Li₂He⁷⁺ as an unsymmetric line: a lower bound from the local energy of a combination of Slater functions

An electron moves around these fixed nuclei, with positions (x, y, z) in bohr:
  1: charge 2 at (0, 0, 0.087)
  2: charge 3 at (0, 0, 0.587)
  3: charge 3 at (0, 0, −0.613)
E is the ground-state energy. In atomic units, without the constant repulsion between the nuclei, H = −∇²/2 + V, where V is the sum over the nuclei of −(charge)/(distance from the nucleus). Write Δ for ∇².
A variational calculation with many Gaussians gives E ≈ −11.902 (computed). The task is to prove a lower bound without a basis set.

Terms that are alike share a coefficient, and are written as sums:
  Σ is over all the nuclei
  Σ_A is over nucleus 1
  Σ_C is over nucleus 3
  Σ_K is over the pair (1, 2), 0.50 apart
  Σ_L is over the pair (1, 3), 0.70 apart
  Σ_M is over the pair (2, 3), 1.2 apart
Inside a sum, a is the electron's distance from the first nucleus and b from the second. So |∇a| = 1 and Δa = 2/a, and c = ∇a·∇b is the cosine of the angle between the directions to the two nuclei. Also r² = x² + y² + z².

For a positive function P, which may have cusps but no kink across a surface, the local energy of φ = P is
  W = Hφ/φ = V − ΔP/(2P).
For any state ψ, integration by parts gives ⟨ψ|H − W|ψ⟩ = ∫|∇ψ − ψ∇φ/φ|²/2 ≥ 0, so E ≥ inf W (Barta's inequality). If P is a linear combination of fixed functions, W ≥ a given bound is one linear constraint on the coefficients for each point, so the best bound comes from linear programs, and needs no integrals. Only a few constraints are active. Adding a multiple of f to P changes W at the rate ((V − W)f − Δf/2)/P. The sum of these rates, weighted by the active constraints' Lagrange multipliers, is the rate at which the best bound starts to change, so it gives the coefficient's sign. The exception is an f that outgrows P far away, as a negative coefficient would then make P negative. Limits are for ε → 0⁺. Where W diverges, the constraint is that its leading coefficient is not negative, and the rates are those of that coefficient. The rates use the printed coefficients. Multipliers and optimized values are only computed. The multipliers add up to 1, apart from those where W diverges, and negligible ones are left out. “Proved” means that P > 0 and W ≥ the bound were verified for all configurations by interval arithmetic on boxes, with 1/r as a coordinate far away, and with each pole bounded through its coefficient. Proved bounds are rounded down, and the gaps and their percentages come from the bounds and E as printed.

Far away, W tends to −k²/2 if P falls off as exp(−kr), so the bound can only approach E if k ≤ √(−2E) ≈ 4.88. Start with equal orbitals on all the nuclei, P = Σ(exp(−4.1a)). At a nucleus, W has a pole with coefficient 4.1/P minus the charge. For one nucleus of each kind:
  nucleus 1: P ≈ 1.185, coefficient 1.460
  nucleus 2: P ≈ 1.136, coefficient 0.609
  nucleus 3: P ≈ 1.064, coefficient 0.853
No pole is negative, and E ≥ −15.7 is proved, which leaves a gap of 3.8 to the computed E. W is lowest at (0, 0, 0.37), 0.22 from nucleus 2, which is constraint (1).

Each new term comes from a scan of simple ones, with exponents and constants sized from the variational calculation. Every candidate in turn is added, with all the coefficients roughly optimized, and is set aside if that fails or makes them very large. One of the rest is picked by how close its bound comes to the computed E, with a penalty for a long formula. The other candidates shown are sampled afterwards, favouring those that gain, but leaving out any that beat it or nearly tie. Pairs of the candidates shown are tried too, though some may be skipped. A pair is kept only if it looks clearly better than those tried that include the term picked and have no tiny coefficient. The search also tries dropping a term that it added earlier. These tries are reported only when they are adopted.

Round 1. About 110 candidates are tried for a term βf, including these:
  f = z² exp(−4.1√(0.2 + r²))/(0.2 + r²), Δf = (2/(0.2 + r²) − 28.7z²/((0.2 + r²)√(0.2 + r²)) − 14z²/(0.2 + r²)² + 16.81r²z²/(0.2 + r²)² + 20.5r²z²/((0.2 + r²)²√(0.2 + r²)) + 8r²z²/(0.2 + r²)³) exp(−4.1√(0.2 + r²)).
  f = Σ_A(exp(−6a)), Δf = Σ_A((36 − 12/a) exp(−6a)).
  f = Σ_L(exp(−4.1a)/(1 + b)), Δf = Σ_L((−8.2/(a(1 + b)) + 16.81/(1 + b) − 2/(b(1 + b)²) + 8.2c/(1 + b)² + 2/(1 + b)³) exp(−4.1a)).
  f = Σ_C(a exp(−4.1a)), Δf = Σ_C((2/a − 16.4 + 16.81a) exp(−4.1a)). It outgrows P far away, so β ≥ 0.
  f = Σ_M(exp(−2.05a − 2.05b)/(a + b)), Δf = Σ_M((−4.1/(a(a + b)) − 4.1/(b(a + b)) + 8.405(1 + c)/(a + b) − 2/(a(a + b)²) − 2/(b(a + b)²) + 8.2(1 + c)/(a + b)² + 4(1 + c)/(a + b)³) exp(−2.05a − 2.05b)).
With all the coefficients optimized again:
  f | rate at (1) | best β | bound
  z² exp(−4.1√(0.2 + r²))/(0.2 + r²) | 0.74 | 1.7 | −14.6
  Σ_A(exp(−6a)) | −1.3 | −0.43 | −15.3
  Σ_L(exp(−4.1a)/(1 + b)) | −0.85 | −0.27 | −15.5
  Σ_C(a exp(−4.1a)) | −0.22 | no gain (meaning under about 1% of what is left to gain)
  Σ_M(exp(−2.05a − 2.05b)/(a + b)) | 0.76 | 7.1 | −13.0
Keep Σ_M(exp(−2.05a − 2.05b)/(a + b)), so that P = Σ(exp(−4.1a)) + β Σ_M(exp(−2.05a − 2.05b)/(a + b)).
With β = 7, E ≥ −13.02 is proved, which leaves a gap of 1.1.
At the optimum, the active constraint is:
  (1) (0.31, 0, 0.51), 0.32 from nucleus 2: multiplier 1

Round 2. About 110 candidates are tried for a term γf, including these:
  f = Σ_M(exp(−2.05a − 2.05b)), Δf = Σ_M((−4.1/a − 4.1/b + 8.405(1 + c)) exp(−2.05a − 2.05b)).
  f = z² exp(−4.1√(0.2 + r²))/(0.2 + r²).
  f = Σ_L((a − b) exp(−4.1a)), Δf = Σ_L((2/a − 8.2(a − b)/a − 2/b + 8.2(c − 1) + 16.81(a − b)) exp(−4.1a)).
  f = Σ_K(exp(−2.05a − 2.05b)), Δf = Σ_K((−4.1/a − 4.1/b + 8.405(1 + c)) exp(−2.05a − 2.05b)).
  f = Σ_K(exp(−7.5a − 7.5b)), Δf = Σ_K((−15/a − 15/b + 112.5(1 + c)) exp(−7.5a − 7.5b)).
  f = Σ_M(ab exp(−3a − 3b)), Δf = Σ_M((2a/b + 2b/a − 6a(2 + c) − 6b(2 + c) + 2c + 18ab(1 + c)) exp(−3a − 3b)).
  f = Σ_K((b² − a²) exp(−6b)), Δf = Σ_K((12a²/b − 36b − 36a² + 24ac + 36b²) exp(−6b)).
With all the coefficients optimized again:
  f | rate at (1) | best γ | bound
  Σ_M(exp(−2.05a − 2.05b)) | 0.085 | 0.82 | −12.96
  z² exp(−4.1√(0.2 + r²))/(0.2 + r²) | 0.23 | 1.5 | −12.72
  Σ_L((a − b) exp(−4.1a)) | 0.26 | 0.070 | −13.00
  Σ_K(exp(−2.05a − 2.05b)) | 0.51 | 1.0 | −12.61
  Σ_K(exp(−7.5a − 7.5b)) | −0.12 | −0.19 | −13.00
  Σ_M(ab exp(−3a − 3b)) | 0.011 | 3.4 | −13.00
  Σ_K((b² − a²) exp(−6b)) | 0.42 | 0.28 | −12.89
Keep Σ_K(exp(−2.05a − 2.05b)), so that P = Σ(exp(−4.1a)) + β Σ_M(exp(−2.05a − 2.05b)/(a + b)) + γ Σ_K(exp(−2.05a − 2.05b)).
With γ = 1 and β = 4.5, E ≥ −12.62 is proved, which leaves a gap of 0.72.
At the optimum, the active constraints are:
  (1) (0.24, 0, 0.58), 0.24 from nucleus 2: multiplier 0.67
  (2) (0.43, 0, −0.34), 0.51 from nucleus 3: multiplier 0.33

Round 3. About 110 candidates are tried for a term δf, including these:
  f = Σ_K(exp(−0.82a − 3.28b)), Δf = Σ_K((−1.64/a − 6.56/b + 0.6724(17 + 8c)) exp(−0.82a − 3.28b)).
  f = Σ_L((a − b)² exp(−2.05a − 2.05b)), Δf = Σ_L((4(a − b)/a − 4.1(a − b)²/a − 4(a − b)/b − 4.1(a − b)²/b + 4(1 − c) + 8.405(1 + c)(a − b)²) exp(−2.05a − 2.05b)).
  f = exp(−4.1√(0.2 + r²)), Δf = (16.81r²/(0.2 + r²) + 4.1r²/((0.2 + r²)√(0.2 + r²)) − 12.3/√(0.2 + r²)) exp(−4.1√(0.2 + r²)).
  f = z² exp(−6√(0.2 + r²)), Δf = (2 + 36r²z²/(0.2 + r²) + 6r²z²/((0.2 + r²)√(0.2 + r²)) − 42z²/√(0.2 + r²)) exp(−6√(0.2 + r²)).
  f = z² exp(−6√(0.5 + r²)), Δf = (2 + 36r²z²/(0.5 + r²) + 6r²z²/((0.5 + r²)√(0.5 + r²)) − 42z²/√(0.5 + r²)) exp(−6√(0.5 + r²)).
  f = Σ_C(a² exp(−15a)), Δf = Σ_C((6 − 90a + 225a²) exp(−15a)).
With all the coefficients optimized again:
  f | rates at (1), (2) | weighted sum | best δ | bound
  Σ_K(exp(−0.82a − 3.28b)) | 0.81, −0.18 | 0.48 | 0.87 | −12.43
  Σ_L((a − b)² exp(−2.05a − 2.05b)) | −0.086, −0.39 | −0.19 | −1.8 | −12.33
  exp(−4.1√(0.2 + r²)) | −0.27, 0.34 | −0.069 | no gain
  z² exp(−6√(0.2 + r²)) | 0.015, 0.035 | 0.022 | 3.7 | −12.56
  z² exp(−6√(0.5 + r²)) | 0.0054, 0.010 | 0.0069 | 13 | −12.56
  Σ_C(a² exp(−15a)) | −0.0000017, −0.011 | −0.0036 | −16 | −12.57
Keep Σ_L((a − b)² exp(−2.05a − 2.05b)), so that P = Σ(exp(−4.1a)) + β Σ_M(exp(−2.05a − 2.05b)/(a + b)) + γ Σ_K(exp(−2.05a − 2.05b)) + δ Σ_L((a − b)² exp(−2.05a − 2.05b)).
With δ = −1.8, γ = 1.4 and β = 3.1, E ≥ −12.34 is proved, which leaves a gap of 0.44.
At the optimum, the active constraints are:
  (1) (0.27, 0, 0.54), 0.27 from nucleus 2: multiplier 0.38
  (2) (0.33, 0, −0.57), 0.33 from nucleus 3: multiplier 0.33
  (3) (0.4, 0, 0.1), 0.40 from nucleus 1: multiplier 0.29

Round 4. So far k = 4.1. Try other values in P = Σ(exp(−ka)) + β Σ_M(exp(−0.5ka − 0.5kb)/(a + b)) + γ Σ_K(exp(−0.5ka − 0.5kb)) + δ Σ_L((a − b)² exp(−0.5ka − 0.5kb)), optimizing the coefficients for each:
  k = 3.5: −14.51
  k = 3.9: −12.44
  k = 4.1: −12.33
  k = 4.2: −12.46
  k = 4.5: −13.09
  k = 4.8: −13.90
So k stays at 4.1.

Round 5. About 110 candidates are tried for a term ηf, including these:
  f = Σ_C(a² exp(−4.1a)), Δf = Σ_C((6 − 24.6a + 16.81a²) exp(−4.1a)). It outgrows P far away, so η ≥ 0.
  f = Σ_L(exp(−2.05a − 4.1b)), Δf = Σ_L((−4.1/a − 8.2/b + 4.2025(5 + 4c)) exp(−2.05a − 4.1b)).
  f = Σ_K(exp(−4.1a − 2.05b)), Δf = Σ_K((−8.2/a − 4.1/b + 4.2025(5 + 4c)) exp(−4.1a − 2.05b)).
  f = Σ_K(exp(−4.1a)/(0.5 + b)), Δf = Σ_K((−8.2/(a(0.5 + b)) + 16.81/(0.5 + b) − 2/(b(0.5 + b)²) + 8.2c/(0.5 + b)² + 2/(0.5 + b)³) exp(−4.1a)).
With all the coefficients optimized again:
  f | rates at (1), (2), (3) | weighted sum | best η | bound
  Σ_C(a² exp(−4.1a)) | −0.069, −0.032, 0.045 | −0.024 | no gain
  Σ_L(exp(−2.05a − 4.1b)) | −0.053, −0.011, −0.16 | −0.070 | −0.13 | −12.33
  Σ_K(exp(−4.1a − 2.05b)) | −0.26, −0.14, −0.31 | −0.23 | −0.44 | −12.26
  Σ_K(exp(−4.1a)/(0.5 + b)) | −0.82, −0.51, −0.26 | −0.56 | −0.23 | −12.24
Keep Σ_K(exp(−4.1a)/(0.5 + b)), so that P = Σ(exp(−4.1a)) + β Σ_M(exp(−2.05a − 2.05b)/(a + b)) + γ Σ_K(exp(−2.05a − 2.05b)) + δ Σ_L((a − b)² exp(−2.05a − 2.05b)) + η Σ_K(exp(−4.1a)/(0.5 + b)).
With η = −0.2, δ = −1.38, γ = 1.4 and β = 3.6, E ≥ −12.25 is proved, which leaves a gap of 0.35.

In all, P = Σ(exp(−4.1a)) + 3.6 Σ_M(exp(−2.05a − 2.05b)/(a + b)) + 1.4 Σ_K(exp(−2.05a − 2.05b)) − 1.38 Σ_L((a − b)² exp(−2.05a − 2.05b)) − 0.2 Σ_K(exp(−4.1a)/(0.5 + b))
gives E ≥ −12.25. The gap is 2.9% of the binding energy, −E.